The hyperfine ground state of an organic radical with 15 nuclei

A spin 1/2, S₁, has H = Σ A S₁·I (model values, MHz) with 2 × ²H (I = 1, A = 40), 3 × ¹⁴N (I = 1, A = 30), 4 × ¹H (I = 1/2, A = 10), 3 × ¹H (I = 1/2, A = 1) and 3 × ¹⁹F (I = 1/2, A = −24). Bound the lowest energy E₀.

Bounds are rounded outwards (lower ones down, upper ones up), term by term in the sums for δ. Errors come from the printed bounds.

E₀ is at least the sum of the minima of H's parts, and for spins a ≤ b a dot product lies between −a(b+1) and ab. Nucleus by nucleus, E₀ ≥ −2×40×(1/2)×(1 + 1) − 3×30×(1/2)×(1 + 1) − 4×10×(1/2)×(1/2 + 1) − 3×1×(1/2)×(1/2 + 1) − 3×24×(1/2)×(1/2) = −220.25.

Call the groups' total spins S₂ to S₆. A star of bonds has no sign problem, so by Perron–Frobenius the ground state has each at its largest size, K = 2×1 = 2 for S₂, 3×1 = 3 for S₃, 4×1/2 = 2 for S₄, 3×1/2 = 3/2 for S₅ and 3×1/2 = 3/2 for S₆. Lieb–Mattis gives its total spin, S = |2 + 3 + 2 + 3/2 − 3/2 − 1/2| = 13/2. The collinear state gives E₀ ≤ −(1/2)×(40×2 + 30×3 + 10×2 + 1×3/2 + 24×3/2) = −113.75, and group by group E₀ ≥ −40×(1/2)×(2 + 1) − 30×(1/2)×(3 + 1) − 10×(1/2)×(2 + 1) − 1×(1/2)×(3/2 + 1) − 24×(1/2)×(3/2) = −154.25.

Slice the couplings into nested layers, each with one coupling to a sum of spins S(…):
  10 S₁·S₂ ≥ −10×(1/2)×(2 + 1) = −15
  20 S₁·S(2,3) ≥ −20×(1/2)×(5 + 1) = −60
  9 S₁·S(2,3,4) ≥ −9×(1/2)×(7 + 1) = −36
  S₁·S(2,3,4,5) ≥ −1×(1/2)×(17/2 + 1) = −4.75
  −24 S₁·S₆ ≥ −24×(1/2)×(3/2) = −18
So E₀ ≥ −133.75.

The negative couplings give at least −18, and the positive ones can be treated better. For spin 1/2 and A > 0 the ground state has every group up and the central spin down, mixed with single flip-flops. Its energy is −ΣAK/2 − δ, where the secular equation reads δ = Σ A²K/(2ΣAK + 2δ − A). Here 2ΣAK = 383 and A²K = 40²×2 = 3200, 30²×3 = 2700, 10²×2 = 200, 1²×3/2 = 1.5. The right side falls with δ, so upper and lower bounds alternate, starting from half the largest A:
  δ ≤ 20 gives δ ≥ 3200/383 + 2700/393 + 200/413 + 1.5/422 ≥ 8.35 + 6.87 + 0.48 + 0.003 = 15.703
  δ ≥ 15.703 gives δ ≤ 3200/374.406 + 2700/384.406 + 200/404.406 + 1.5/413.406 ≤ 8.55 + 7.03 + 0.5 + 0.004 = 16.084
  δ ≤ 16.084 gives δ ≥ 3200/375.168 + 2700/385.168 + 200/405.168 + 1.5/414.168 ≥ 8.529 + 7.009 + 0.493 + 0.003 = 16.034
  δ ≥ 16.034 gives δ ≤ 3200/375.068 + 2700/385.068 + 200/405.068 + 1.5/414.068 ≤ 8.532 + 7.012 + 0.494 + 0.004 = 16.042
So E₀ ≥ −18 − (383/4 + 16.042) = −129.792.

From above, couple spins of sizes a and b to c (a ⊗ b → c), step by step. In a coupled state Sᵢ acts as gᵢS(X) (projection theorem), with g = 1 at first. Joining X to Y adds the energy G times the product S(X)·S(Y), where G = Σ A gᵢgⱼ over the bonds between them:
  Align S(1,6) to 2: g = 1/4 for spin 1/2 and 3/4 for spin 3/2, inner bonds −24×0.75 = −18.
  Align S(2,3) to 5: g = 2/5 for spin 2 and 3/5 for spin 3.
  Align S(4,5) to 7/2: g = 3/7 for spin 3/2 and 4/7 for spin 2.
  S(1,6) with S(2,3), 2 ⊗ 5 → 3: product (12 − 6 − 30)/2 = −12, G = 40×(1/4)×(2/5) + 30×(1/4)×(3/5) = 8.5, energy −102; g scales by (6 − 12)/12 = −1/2 and 3/2.
  S(1,2,3,6) with S(4,5), 3 ⊗ 7/2 → 13/2: product (48.75 − 12 − 15.75)/2 = 10.5, G = 10×(−1/8)×(4/7) + 1×(−1/8)×(3/7) = −43/56, energy −8.0625.
So E₀ ≤ −18 − 102 − 8.0625 = −128.0625, with S = 13/2.

Diagonalizing 103 states certifies −129.57 ≤ E₀ ≤ −129.56 MHz. Measured from the upper end, and relative to the 15.81 that it gains below the collinear state, the errors are 574% for nuclei, 156% for groups, 27% for layers, 1.5% for δ and 9.5% for the coupled state. At total Sᶻ = 13/2, ⟨Sᶻ⟩ ≈ −0.405 for S₁, 1.852 for S₂, 2.830 for S₃, 1.968 for S₄, 1.500 for S₅ and −1.244 for S₆, which add up to it apart from rounding.